Certified correlations of the spin-½ XXZ chain with a field along x

Each site n ∈ ℤ has a spin Sₙ of length ½ (ħ = 1), and

H = Σₙ [SˣₙSˣₙ₊₁ + SʸₙSʸₙ₊₁ + 3 SᶻₙSᶻₙ₊₁ − 1.5 Sˣₙ].

Bound the mean of O = SˣₙSˣₙ₊₁, averaged over n, in every ground state, and then other correlations.

Bounds are rounded outwards (lower ones down, upper ones up). Widths come from the printed bounds.

The spectrum of O runs from −0.25 to 0.25. A matrix-product state of bond dimension χ = 16 has energy at most U = −0.938 per site. A ground state of H is a trial state for H + tΣₙO, so if that operator's energy is at least L(t), then t⟨O⟩ ≥ L(t) − U.

For t = 1, that operator is the sum of the translates of

K = 0.06 (Sˣ₁Sˣ₂ + Sʸ₁Sʸ₂) + 0.88 (Sˣ₂Sˣ₃ + Sʸ₂Sʸ₃) + 0.06 (Sˣ₃Sˣ₄ + Sʸ₃Sʸ₄) + 0.64 Sᶻ₁Sᶻ₂ + 1.72 Sᶻ₂Sᶻ₃ + 0.64 Sᶻ₃Sᶻ₄ − 0.27 Sˣ₁ − 0.48 Sˣ₂ − 0.48 Sˣ₃ − 0.27 Sˣ₄ + 0.85 Sˣ₁Sˣ₂ − 0.7 Sˣ₂Sˣ₃ + 0.85 Sˣ₃Sˣ₄.

The lowest of the 16 levels of K is −1.0545. So ⟨O⟩ ≥ (−1.055 + 0.938)/1 ≥ −0.117.

For t = −1, take

K = 0.3 (Sˣ₁Sˣ₂ + Sʸ₁Sʸ₂) + 0.4 (Sˣ₂Sˣ₃ + Sʸ₂Sʸ₃) + 0.3 (Sˣ₃Sˣ₄ + Sʸ₃Sʸ₄) + Sᶻ₁Sᶻ₂ + Sᶻ₂Sᶻ₃ + Sᶻ₃Sᶻ₄ − 0.25 Sˣ₁ − 0.5 Sˣ₂ − 0.5 Sˣ₃ − 0.25 Sˣ₄ − 0.25 Sˣ₁Sˣ₂ − 0.5 Sˣ₂Sˣ₃ − 0.25 Sˣ₃Sˣ₄.

The lowest of the 16 levels of K is −0.9507. So ⟨O⟩ ≤ (−0.951 + 0.938)/(−1) ≤ 0.013.

Averaged over translations, any state's density matrix on S₁…S₆ has equal marginals on its first and last five spins. Minimizing the energy over all such matrices, at round values of t picked with hindsight from the optimization below, gives:

t | L(t) | ⟨O⟩
−1 | −0.941 | ≤ 0.003
−0.5 | −0.935 | ≤ −0.006
−0.2 | −0.9432 | ≤ 0.026
0.2 | −0.9611 | ≥ −0.116
0.5 | −0.979 | ≥ −0.082
1 | −1.021 | ≥ −0.083

With t optimized for each side, and shown rounded, the interval closes as follows. Each row rests on separate certificates, which are not printed. At infinite t, H drops out, which leaves a bound on O alone, such as an end of its spectrum. Widths are fractions of the operator's spectral range.

cluster | L(0) | best t (lower, upper) | ⟨O⟩ | width | time
S₁S₂ | −1.25001 | ∞, −1.197 | −0.25 to 0.011 | 52% | 0.03 s
S₁S₂S₃ | −1.041 | 2.18, −1.197 | −0.154 to 0.011 | 33% | 0.04 s
S₁…S₄ | −0.963 | 0.89, −1.19 | −0.116 to 0.011 | 25% | 0.05 s
S₁…S₅ | −0.957 | 1.28, −0.539 | −0.112 to −0.007 | 21% | 0.09 s
S₁…S₆ | −0.952 | 0.65, −0.60 | −0.079 to −0.009 | 14% | 0.5 s

Without any U, S₁…S₆ allows −0.25 to 0.25; with U = −0.89 (χ = 1), −0.126 to 0.051.

The same method bounds other means. The last two columns, from the density matrix that gives L(0) and from the trial state, are uncertified.

operator | spectral range | proved on S₁…S₆ | width | at L(0) | trial state
SˣₙSˣₙ₊₁ + SʸₙSʸₙ₊₁ | 1 | −0.183 to −0.056 | 13% | −0.123 | −0.099
SᶻₙSᶻₙ₊₁ | 0.5 | −0.223 to −0.175 | 9.6% | −0.201 | −0.206
Sˣₙ | 1 | 0.102 to 0.191 | 8.9% | 0.150 | 0.147
SˣₙSˣₙ₊₁ | 0.5 | −0.079 to −0.009 | 14% | −0.045 | −0.035
SʸₙSʸₙ₊₁ | 0.5 | −0.110 to −0.044 | 13% | −0.078 | −0.064
SˣₙSˣₙ₊₂ | 0.5 | −0.012 to 0.035 | 9.4% | 0.009 | 0.020
SᶻₙSᶻₙ₊₂ | 0.5 | 0.142 to 0.216 | 15% | 0.185 | 0.195
SʸₙSʸₙ₊₂ | 0.5 | −0.002 to 0.068 | 14% | 0.032 | 0.015
SˣₙSˣₙ₊₃ | 0.5 | −0.008 to 0.070 | 16% | 0.030 | 0.023

The signs of ⟨SˣₙSˣₙ₊₂⟩, ⟨SʸₙSʸₙ₊₂⟩ and ⟨SˣₙSˣₙ₊₃⟩ stay open.